Sum-rule bounds on the π polarizability of pyridazine

Pyridazine, C₄H₄N₂, is the planar ring N–N–CH–CH–CH–CH, numbered 1 to 6 in that order. The ring atoms lie on a circle in the yz plane, with z pointing from its centre to the middle of N1–N2 and numbers increasing from +z towards +y, and outside bonds are radial. Its bonds, and their symmetric copies, are N1–N2 = 1.32, N2–C3 = 1.33, C3–C4 = 1.40, C4–C5 = 1.39 and C–H = 1.09 Å. Ĥ is the Coulomb Hamiltonian of 6 π electrons (36 more are frozen) in 6 orbitals: π₁² π₂² π₃² of Hartree–Fock (RHF) in cc-pVDZ, and the 3 virtual π combinations closest to the STO-3G space. Its rounded integrals define a finite-basis problem, not the continuum one. Energies are in Eh, with totals counted from E(RHF) = −262.667 Eh. The Fock levels are π₁ −0.575 (26% each on N1 and N2), π₂ −0.398 (33% each on C4 and C5), π₃ −0.383 (32% each on C3 and C6), π₄ 0.180 (25% each on N1 and N2), π₅ 0.206 (34% each on C3 and C6) and π₆ 0.423 (20% each on C4 and C5). Percentages are uncertified weights of orbitals on atoms and, below, of vectors in excitations i → a of the RHF determinant (only the largest are listed).

ψ is the lowest of 92 ¹A₁ states (in C₂v). An excited state n, at ω above it, has strength s = |⟨n|Y|ψ⟩|², where Y sums the electrons' coordinates. Bound α_yy = 2Σs/ω, and likewise α_zz, in atomic units, from the sums m_k = Σsωᵏ, which are expectation values in ψ, and a sharp floor under ω. Bounds are rounded outwards. Widths are taken from the printed bounds; other table entries, intermediate steps and diagnostics use unrounded values.

Y takes ψ into 83 excited ¹B₂ states, as 46% π₃ → π₅ and 45% π₂ → π₄. The lowest (27% π₂ → π₄) has ω ≥ Δ = 0.361. Both ψ and Δ come from an untimed diagonalization, and are then verified. The sums are m₀ = 4.13406, m₁ = 1.84668, m₂ = 0.847647 and m₃ = 0.409954. Putting every ω at Δ gives Unsöld's α_yy ≤ 2m₀/Δ = 8.2681/0.361 ≈ 23.0. The mean is a₁ = m₁/m₀ = 0.44670, so by convexity α_yy ≥ 8.2681/0.44670 ≈ 18.50. With the variance b₁² = m₂/m₀ − a₁² ≈ 0.00550, the worst case is a 2×2 matrix with elements a₁, b₁ and a* that has one level at Δ. That needs a* = 0.361 + 0.00550/(0.44670 − 0.361) ≈ 0.4252, so α_yy ≤ 8.2681/(0.44670 − 0.00550/0.4252) ≈ 19.07. From m₃ the true element is a₂ ≈ 0.9305, and 8.2681/(0.44670 − 0.00550/0.9305) ≈ 18.757 is a lower bound again. In general the sums through m_2k fix k Lanczos steps, and α_yy = 2m₀/(a₁ − b₁²/(a₂ − b₂²/…)). As the derivatives of 1/ω alternate in sign, this is too low when cut off after a_k (Gauss), and too high when closed by the a* that puts a pole at Δ (Radau):
k | a_k | b_k | a* | α_yy ≥ | ≤ | width/middle
1 | 0.4467 | 0.07416 | 0.4252 | 18.50 | 19.07 | 3.0%
2 | 0.9305 | 0.2050 | 0.4442 | 18.757 | 18.787 | 0.16%
3 | 1.070 | 0.4908 | 0.7458 | 18.7685 | 18.7738 | 0.028%

The 3 steps take 0.3 ms. At k = 2, Gauss puts the rounded strengths 4.043 at 0.436 and 0.091 at 0.942, and Radau 0.396 at 0.361, 3.677 at 0.446 and 0.062 at 1.014. The uncertified spectrum's main lines are 0.128 at 0.362 (27% π₂ → π₄), 0.157 at 0.404 (51% π₃ → π₅) and 3.75 at 0.440 (45% π₂ → π₄). Radau's pole at Δ gives 12% of its bound, but the real level only 3.8% of α_yy. The upper side has 46% of the unrounded slack. The oscillator strengths sum to 2m₁ = 3.69, against 6 active electrons.

Z takes ψ into 91 excited ¹A₁ states, as 49% π₃ → π₄ and 41% π₂ → π₅. The lowest (44% π₃ → π₄) has ω ≥ Δ = 0.240. Here m₀ = 4.042, so α_zz ≤ 8.084/0.240 ≈ 33.7, and then:
k | a_k | b_k | a* | α_zz ≥ | ≤ | width/middle
1 | 0.4506 | 0.07317 | 0.2654 | 17.94 | 18.79 | 4.6%
2 | 0.8355 | 0.2899 | 0.3874 | 18.200 | 18.293 | 0.51%
3 | 0.8074 | 0.4586 | 0.7408 | 18.237 | 18.263 | 0.14%

By each table's last row, the difference α_yy − α_zz lies in [0.5055, 0.5368], and its sign is settled at k = 2. At a frequency ν < 0.361, 2/ω becomes 1/(ω − ν) + 1/(ω + ν). At k = 3, the ν² coefficient of α_yy lies in [98.47, 98.85], and α_yy(ν) in:
ν | k = 1 | k = 2 | k = 3
0.11 | [19.70, 20.52] | [20.024, 20.077] | [20.041, 20.053]
0.22 | [24.4, 27.0] | [25.12, 25.38] | [25.177, 25.248]
0.32 | [38.0, 61.1] | [40.5, 44.3] | [40.8, 42.3]